Casimir inequalities for a spin-½ Heisenberg strip with four sites and one octagon per cell

Each cell n ∈ ℤ has spins aₙ, bₙ, cₙ and dₙ of length ½ (ħ = 1), and

H = Σₙ [aₙ·bₙ + cₙ·dₙ + aₙ·aₙ₊₁ + dₙ·dₙ₊₁ + bₙ·cₙ].

Bound the ground-state energy per cell, e, in exact rationals by adding angular momenta.

Bounds and percentage ranges are rounded outwards (lower ends down, upper ends up), but a fraction's decimal after ≈ is rounded to the nearest. The gap and percentages come from the printed bounds.

Averaged over n, let x = ⟨aₙ·bₙ + cₙ·dₙ⟩/2, y = ⟨aₙ·aₙ₊₁ + dₙ·dₙ₊₁⟩/2 and z = ⟨bₙ·cₙ⟩, so that e = 2x + 2y + z. A block here is two groups of spins, with one coupling inside each and one between them. The pairs in a group of total length A add up to [A(A + 1) − Σs(s + 1)]/2, and groups of lengths A ≥ B have a scalar product in [−B(A + 1), AB]. A block's lowest level, averaged over its images under the lattice's symmetries, is a linear inequality on the means, and a linear program combines these.

Single bonds give x ≥ −3/4, y ≥ −3/4 and z ≥ −3/4, so e ≥ −3/2 − 3/2 − 3/4 = −15/4 = −3.75.

Blocks of three spins:
- a₁·(b₁ + a₂) ≥ −½×(1 + 1), so x + y ≥ −1 (the last optimum had −3/2).
- b₁·(a₁ + c₁) ≥ −½×(1 + 1), so x + z ≥ −1 (was −3/2).
- a₂·(a₁ + a₃) ≥ −½×(1 + 1), so y ≥ −1/2 (was −3/4).
Then e = (x + y) + (x + z) + y ≥ −1 − 1 − 1/2 = −5/2 = −2.5. An optimal point is x = −1/2, y = −1/2, z = −1/2.

Blocks of four spins:
- a₂·(a₁ + b₂ + a₃) ≥ −½×(3/2 + 1), so x + 2y ≥ −5/4 (was −3/2).
Then e = (x + 2y) + (x + z) ≥ −5/4 − 1 = −9/4 = −2.25. An optimal point is x = −1/4, y = −1/2, z = −3/4. Such blocks of five or six gain nothing in x, y and z alone.

All two-group blocks of up to six among nine consecutive spins (ordered a₁, b₁, c₁, d₁, a₂, …), with 16 unknowns, stay at −9/4.

From above, take products of blocks in which two groups at full length are coupled to their least total spin. The projection theorem gives the moments, and a bond between blocks has their product. Periods of 1 and 2 cells were searched.
- Single spins, repeated every two cells: point a₁, c₁, b₂, d₂ up and b₁, d₁, a₂, c₂ down. Then x = −1/4, y = −1/4 and z = −1/4, so e ≤ −5/4 = −1.25.
- Pairs, repeated every cell: couple a₁ with b₁ to a singlet, so that ⟨a₁·b₁⟩ = −3/4; likewise c₁ with d₁. Then x = −3/4, y = 0 and z = 0, so e ≤ −3/2 = −1.5.
- Up to five spins, repeated every two cells: couple a₁ + c₁ (spin 1) with b₁ to total spin ½, pointing up, so that, for example, ⟨a₁·b₁⟩ = −1/2, ⟨aᶻ₁⟩ = 1/3 and ⟨bᶻ₁⟩ = −1/6; likewise a₂ + c₂ with b₂, pointing down; point d₂ up and d₁ down. Then x = (−2×1/2 − 2×1/6)/4 = −1/3, y = (−2×1/9 − 2×1/4)/4 = −13/72 and z = −1/2, so e ≤ −55/36 ≈ −1.5278.

Numerically, locally translation-invariant density matrices on 11 spins certify e ≥ −2.049 (0.8 s for the best cluster tried), and a matrix-product state of bond dimension 32 certifies e ≤ −1.972 (0.9 s). The gap between the rational bounds −9/4 and −55/36 is 0.722, about 37% of |e| ≈ 1.972. By the numerical bounds, the rational lower bound's own error is 27 to 39% of that gap.

The matrix-product state has x = −0.4100, y = −0.3317 and z = −0.4896 (uncertified). Its excess over −9/4, which includes its own error, is the sum of each inequality's slack times its multiplier:

inequality | slack | multiplier | product
x + 2y ≥ −5/4 | 0.1766 | 1 | 0.1766
x + z ≥ −1 | 0.1004 | 1 | 0.1004

These products, from the rounded means, add up to 0.2770.

With coupling J on the z bonds, e = 2x + 2y + Jz. The inequalities above give:

J | optimal x, y, z | e ≥
0 to 1 | −3/4, −1/4, −1/4 | −2 − (1/4)J
1 to 4 | −1/4, −1/2, −3/4 | −3/2 − (3/4)J